How much frustration a ferromagnet on the frustrated bilayer breathing kagome lattice survives, J = (−1, −0.25, −0.25, J₄, −0.5)

Spins 1/2 sit on the infinite frustrated bilayer breathing kagome lattice. Its 2D cell has six sites (A1 to A6), and A4(0,−1) is A4 shifted by (0,−1) cells. Each cell's 27 bonds form five symmetry classes:
class 1, J₁ = −1: A1–A4, A1–A5, A2–A3, A2–A6, A3–A6, A4–A5 (in a layer, making triangles)
class 2, J₂ = −0.25: A1–A4(0,−1), A1–A5(1,−1), A2–A3(0,−1), A2–A6(1,−1), A3–A6(1,0), A4–A5(1,0) (in a layer, making triangles)
class 3, J₃ = −0.25: A1–A2, A3–A4, A5–A6 (rungs, making dimers)
class 4, J₄ > 0: A1–A3, A1–A6, A2–A4, A2–A5, A3–A5, A4–A6 (diagonals between the layers, making hexagons)
class 5, J₅ = −0.5: A1–A3(0,−1), A1–A6(1,−1), A2–A4(0,−1), A2–A5(1,−1), A3–A5(1,0), A4–A6(1,0) (diagonals between the layers, making hexagons)
H = Σ J Sᵢ·Sⱼ counts each bond once, with ħ = 1. Bound J₄*, the largest J₄ at which the fully polarized state is a ground state.

Bounds, including the single magnon's threshold, are rounded outwards (lower ones down, upper ones up). Gaps and percentages come from the printed bounds, but the figure after “at least” is the exact difference, rounded down.

Let p₁, p₂, p₃, p₄, p₅ average the singlet projector Π = 1/4 − S·S by class. A cell's energy exceeds the polarized state's by 6p₁ + 1.5 p₂ + 0.75 p₃ − 6J₄p₄ + 3p₅. Three spins obey aΠ₁₂ + bΠ₂₃ ≥ Π₁₃/(1/a + 1/b) for a, b > 0, like conductances in series. The path A1–A4–A3 spans a class-4 bond. Sharing each ferromagnetic coupling among that path's symmetry copies gives 1 to its one class-1 bond and 1/8 to its one class-3 bond. So J₄* ≥ 1/(1 + 8) = 1/9.

To test a magnon, tilt the spins by small angles proportional to u = 9, −9, −8, 8, 8, −8 on A1, A2, A3, A4, A5, A6, changing sign with each step along the second axis. A bond's Π is then proportional to (Δu)², and by class Σ(Δu)² is 4 × 1² = 4, 4 × 17² = 1156, 2 × 16² + 18² = 836, 2 × 16² + 4 × 17² = 1668 and 4 × 1² + 2 × 16² = 516. So J₄* ≤ (4 + 0.25 × 1156 + 0.25 × 836 + 0.5 × 516)/1668 = 190/417 < 0.456.

Each of these optimized states lies below the polarized one for J₄ over its entry, by interval arithmetic.
state | J₄* ≤
one magnon, with Bloch phases (120°, −120°) per cell | 0.438
18 unentangled spins, repeated by (1,1) (1,−2), with p₄ = 0.50 | 0.438
one 12-site and one 6-site cluster, repeated by (1,1) (1,−2), with p₄ = 0.68 | 0.375
one 12-site and one 6-site cluster joined by three 4-site and two 3-site gates, repeated by (1,1) (1,−2), with p₄ = 0.68 | 0.372
A search for compact bound states of two, three or four magnons found none that beats one magnon.

Spread the coefficients of 6p₁ + 1.5 p₂ + 0.75 p₃ − 6J₄p₄ + 3p₅ over a cluster to make an operator W, perhaps with added terms whose weights cancel over equivalent places. If W ≥ 0, then summing its symmetry copies shows that no state lies below the polarized one, so J₄* ≥ J₄. Here are six of 50 clusters tried with tuned weights, each the best trade-off of bound and simplicity in its size range, except III, picked as a weaker contrast:
I, a class-1 bond with four of its twelve neighbours: A1, A4, A2, A3, A5(1,0), A5(1,−1)
II, A1 with seven of its nine neighbours: A1, A2, A4, A5, A3, A6, A4(0,−1), A5(1,−1)
III, a tetrahedron with four of its ten neighbours: A1, A2, A3(0,−1), A4(0,−1), A5, A6, A5(0,−1), A6(0,−1)
IV, a tetrahedron with seven of its ten neighbours: A1, A2, A3(0,−1), A4(0,−1), A5(1,−1), A6(1,−1), A5, A6, A3, A4, A5(0,−1)
V, a 5-site simplex with eight of its 13 neighbours: A1, A2, A3(0,−1), A4(0,−1), A6(1,−1), A6, A6(0,−1), A3, A2(0,−1), A5, A5(0,−1), A4, A1(0,−1)
VI, a tetrahedron with its ten neighbours: A1, A2, A3(0,−1), A4(0,−1), A5(1,−1), A6(1,−1), A5, A6, A5(0,−1), A6(0,−1), A3, A4, A1(0,−1), A2(0,−1)
The table has the best J₄ at which a search by Newton's method certified each, to 0.001, with the number of free weights in brackets.
cluster | sites | equal weights | tuned weights | added pair terms | added four-site terms | gap relative to 0.372 | seconds
I | 6 | 0.281 | 0.281 (1) | none free | none free | 24% | 0.2
II | 8 | 0.220 | 0.314 (7) | none free | 0.316 (24) | 15% | 0.8
III | 8 | 0.287 | 0.287 (1) | none free | none free | 23% | 0.8
IV | 11 | 0.190 | 0.335 (26) | 0.337 (42) | not run | 9.4% | 10
V | 13 | 0.266 | 0.339 (15) | 0.341 (27) | not run | 8.3% | 22
VI | 14 | 0.243 | 0.342 (9) | 0.344 (13) | not run | 7.5% | 6

At J₄ = 0.34, number the sites of VI from 1 to 14 and share out these weights evenly:
Π, class 1, total 6: 3.6 over 1–7, 2–8, 3–10, 4–9; 3.6 over 1–12, 2–11, 3–14, 4–13; −1.2 over 7–12, 8–11, 9–13, 10–14
Π, class 2, total 1.5: 1.2 over 1–4, 2–3; 0.3 over 1–5, 2–6, 3–6, 4–5
Π, class 3, total 0.75: 0.1 over 1–2, 3–4; 0 over 5–6; 0.3 over 7–8, 9–10; 0.35 over 11–12, 13–14
Π, class 4, total −2.04: −1.2 over 1–8, 2–7, 3–9, 4–10; −1.2 over 1–11, 2–12, 3–13, 4–14; 0.36 over 7–11, 8–12, 9–14, 10–13
Π, class 5, total 3: 1.8 over 1–3, 2–4; 1.2 over 1–6, 2–5, 3–5, 4–6
Interval Cholesky factorization proves W ≥ 0.0036 outside the polarized multiplet, where it vanishes, so J₄* ≥ 0.34. The table's 0.342 comes from a separate certificate at that J₄, with the weights tuned to seven decimals.

The best lower bound is the table's entry for VI with added pair terms, whose certificate isn't printed. So 0.344 ≤ J₄* ≤ 0.372. Cluster VI closes 89% of the distance from 1/9 to 0.372. The softest single magnon found would put the threshold at 0.438, which the state of one 12-site and one 6-site cluster joined by three 4-site and two 3-site gates proves too high by at least 0.065.